An electron in an orthorhombic nanocrystal with 14 facets

In nm, the crystal is cut out by x ≤ 3, x + y ≤ 5, x + z ≤ 4 and y + z ≤ 5, with their images under all sign changes. Bound the lowest eigenvalue λ of the continuum −∇² with hard walls, and the confinement energy 38.1λ/m meV for an effective mass of m = 0.2 electron masses.

Bounds are rounded outwards (lower ones down, upper ones up). Gaps, percentages and energies in meV come from the printed bounds.

facet | copies | corners | area | distance from (0, 0, 0) | copies×area/distance
x = 3 | 2 | (3, −2, −1), (3, 2, −1), (3, 2, 1), (3, −2, 1) | 8 | 3 | 16/3
x + y = 5 | 4 | (3, 2, −1), (2, 3, −2), (0, 5, 0), (2, 3, 2), (3, 2, 1) | 7√2 | 5√2/2 | 56/5
x + z = 4 | 4 | (2, −3, 2), (3, −2, 1), (3, 2, 1), (2, 3, 2), (0, 1, 4), (0, −1, 4) | 13√2 | 2√2 | 26
y + z = 5 | 4 | (−2, 3, 2), (0, 1, 4), (2, 3, 2), (0, 5, 0) | 8√2 | 5√2/2 | 64/5

The volume is 16 + 140/3 + 208/3 + 160/3 = 556/3, and a ball of that volume has a lower level (Faber–Krahn), so λ ≥ 0.7889. A trial state that is constant on scaled copies of the surface gives λ ≤ π²Σ(area/distance)/(3×volume) ≈ π²×55.333/(3×185.33), at most 0.9823.

The section at height z or −z has the area S = 42 − 2z² for 0 ≤ z ≤ 1, 48 − 4z − 4z² for 1 ≤ z ≤ 2 and 80 − 36z + 4z² for 2 ≤ z ≤ 4. By Faber–Krahn in the plane it costs at least V = (2.4048255…)²π/S, so the lowest level of −f″ + Vf is a lower bound. With each slab's least V, integrate −f″ + Vf = 0.708f downwards from f(4) = 0:

down to z | largest S | V ≥ | −f′/f
3.75 | 1.250 | 14.5 | 5.09
3.5 | 3.000 | 6.05 | 2.93
3.25 | 5.250 | 3.46 | 2.12
3 | 8.000 | 2.27 | 1.65
2.75 | 11.25 | 1.61 | 1.33
2.5 | 15.00 | 1.21 | 1.09
2.25 | 19.25 | 0.943 | 0.906
2 | 24.00 | 0.757 | 0.749
1.75 | 28.75 | 0.631 | 0.615
1.5 | 33.00 | 0.550 | 0.498
1.25 | 36.75 | 0.494 | 0.395
1 | 40.00 | 0.454 | 0.301
0.75 | 40.88 | 0.444 | 0.218
0.5 | 41.50 | 0.437 | 0.142
0.25 | 41.88 | 0.433 | 0.071
0 | 42.00 | 0.432 | 0.0013

With no node and f still growing at the middle, λ ≥ 0.708. Among states even under x → −x, y → −y and z → −z, Liu's Crouzeix–Raviart bound (9213 faces) puts the first two levels above 0.813 and 2.06. Given the second, Lehmann–Goerisch turns each Ritz upper bound into a lower one, here with polynomials on 74 tetrahedra:

degree | functions | lower | upper | gap/upper | time
2 | 106 | 0.849 | 0.865 | 1.8% | 20 ms
3 | 347 | 0.85527 | 0.85594 | 0.078% | 50 ms
4 | 812 | 0.85552 | 0.85566 | 0.016% | 0.1 s
6 | 2710 | 0.855581 | 0.855600 | 0.0022% | 0.6 s

With 0.855581 ≤ λ ≤ 0.855600, the energy is 162.988 to 162.992 meV, of which Faber–Krahn proves 92% and the slices 83%. The lowest level that is odd under x → −x lies in [1.92078, 1.92160], by the same method, so it is 202.91 to 203.08 meV higher. The lowest level that is odd under y → −y lies in [1.46991, 1.47027], by the same method, so it is 117.02 to 117.10 meV higher. The lowest level that is odd under z → −z lies in [1.82589, 1.82621], by the same method, so it is 184.84 to 184.91 meV higher.